Pair binding on an eight-site piece of the triangular lattice in the repulsive Hubbard model, over a range of U

The sites, with one orbital each, lie on a triangular grid:

 1   2       3   4
   5   6   7   8

The 11 nearest-neighbour bonds are 1–2, 3–4, 5–6–7–8, 1–5, 2–5, 2–6, 3–7, 3–8 and 4–8. The Hamiltonian is H = −t Σ hᵢⱼ + U Σ nᵢ↑nᵢ↓, where hᵢⱼ = Σσ (c†ᵢσ cⱼσ + h.c.) hops along a bond. Here t = 1, so energies are in units of t.

E(N) is the lowest energy of this finite model with N electrons, and Δ = E(8) + E(6) − 2E(7) is negative when a pair binds. What is its sign throughout 6 ≤ U ≤ 16?

Lower bounds are rounded down, intervals where Δ's sign is proved are rounded inwards, and those that contain a change of sign outwards. Percentages come from the printed intervals.

The one-electron levels are −2.814, −2.414, −0.529, 0.414, 1 (twice), 1.343 and 2, so seven free electrons leave an open shell, with one in the orbital at 0.414. Values on a grid prove nothing in between, but each E is a minimum of functions linear in U, and so is concave. It therefore lies above the chord through any two lower bounds, between their points, and below the straight line ⟨H(U)⟩ of any one trial state, whose slope is that state's number of doubly occupied sites. The lower bounds below come from verified Cholesky factorizations (the numbers of multiplets are 3136 for N = 6, 3920 for N = 7 and 4900 for N = 8; 92 s in all), and the lines from the lowest state at each point, rounded upwards.

U | E(6) ≥ | line above E(6) | E(7) ≥ | line above E(7) | E(8) ≥ | line above E(8)
6 | −7.6070 | −9.4978 + 0.3152U | −5.5676 | −7.9725 + 0.4009U | −3.5518 | −6.148 + 0.4328U
7 | −7.3206 | −9.1401 + 0.26U | −5.2111 | −7.4278 + 0.3167U | −3.1616 | −5.6221 + 0.3516U
8 | −7.0830 | −8.82 + 0.2172U | −4.9324 | −6.9132 + 0.2477U | −2.8424 | −5.1602 + 0.2898U
9 | −6.8833 | −8.535 + 0.1836U | −4.7058 | −6.5713 + 0.2073U | −2.5775 | −4.7552 + 0.242U
10 | −6.7136 | −8.2818 + 0.1569U | −4.5149 | −6.2719 + 0.1758U | −2.3550 | −4.3998 + 0.2045U
11 | −6.5679 | −8.0565 + 0.1354U | −4.3522 | −6.0085 + 0.1506U | −2.1660 | −4.0874 + 0.1747U
12 | −6.4416 | −7.8554 + 0.1179U | −4.2121 | −5.7758 + 0.1304U | −2.0037 | −3.8117 + 0.1507U
13 | −6.3312 | −7.6754 + 0.1035U | −4.0904 | −5.5691 + 0.1138U | −1.8631 | −3.5676 + 0.1312U
14 | −6.2340 | −7.5137 + 0.0915U | −3.9885 | −5.3201 + 0.0952U | −1.7403 | −3.3504 + 0.1151U
14.5 | −6.1896 | −7.4389 + 0.0862U | −3.9424 | −5.2348 + 0.0892U | −1.6846 | −3.2507 + 0.1081U
16 | −6.0708 | −7.2358 + 0.0729U | −3.8205 | −5.0071 + 0.0742U | −1.5364 | −2.9821 + 0.0904U

The lines above E(7) from U = 14.5 and 16 meet at U ≈ 15.180, at a height of −3.8807. The rival chord, under the mean of E(6) and E(8), is at −3.8766 there and clears both ends too, so Δ > 0 on that whole interval. Between U = 13 and 14, the chord under E(7) minus the line −5.6215 + 0.11735U above the mean of E(6) and E(8) goes from 0.00555 to −0.0099, which gives Δ < 0 from 13 up to 13.35. Between U = 14.5 and 14, the chord under the mean of E(6) and E(8) minus the line −5.2348 + 0.0892U above E(7) goes from 0.0043 to −0.00115, which gives Δ > 0 from 14.5 down to 14.106. The points were chosen one at a time, each near the middle of a long stretch that was still open. Using every interval's chords and the lines from its two ends, they decide this much:

point added | proved | share of the range left open
6 and 16 | Δ < 0 on (6, 6.05); Δ > 0 on (15.85, 16) | 98%
12 | Δ < 0 on (6, 6.07) and (11.9, 12.27); Δ > 0 on (15.47, 16) | 90%
8 | Δ < 0 on (6, 6.2), (7.54, 8.4) and (11.79, 12.27); Δ > 0 on (15.47, 16) | 79%
10 | Δ < 0 on (6, 6.2), (7.54, 8.66), (9.33, 10.64) and (11.43, 12.27); Δ > 0 on (15.47, 16) | 60%
14 | Δ < 0 on (6, 6.2), (7.54, 8.66), (9.33, 10.64) and (11.43, 12.43); Δ > 0 on (14, 14.04) and (15.08, 16) | 54%
13 | Δ < 0 on (6, 6.2), (7.54, 8.66), (9.33, 10.64) and (11.43, 13.35); Δ > 0 on (13.99, 14.04) and (15.08, 16) | 45%
7 | Δ < 0 on (6, 8.66), (9.33, 10.64) and (11.43, 13.35); Δ > 0 on (13.99, 14.04) and (15.08, 16) | 31%
14.5 | Δ < 0 on (6, 8.66), (9.33, 10.64) and (11.43, 13.35); Δ > 0 on (13.99, 16) | 21%
11 | Δ < 0 on (6, 8.66) and (9.33, 13.35); Δ > 0 on (13.99, 16) | 13%
9 | Δ < 0 on (6, 13.35); Δ > 0 on (13.99, 16) | 6.4%

Δ changes sign somewhere in 13.35 ≤ U ≤ 13.99. Repulsion alone thus binds a pair here: at U = 8, two copies of the cluster gain at least 0.0594 (in units of t) by holding 6 and 8 electrons instead of 7 each.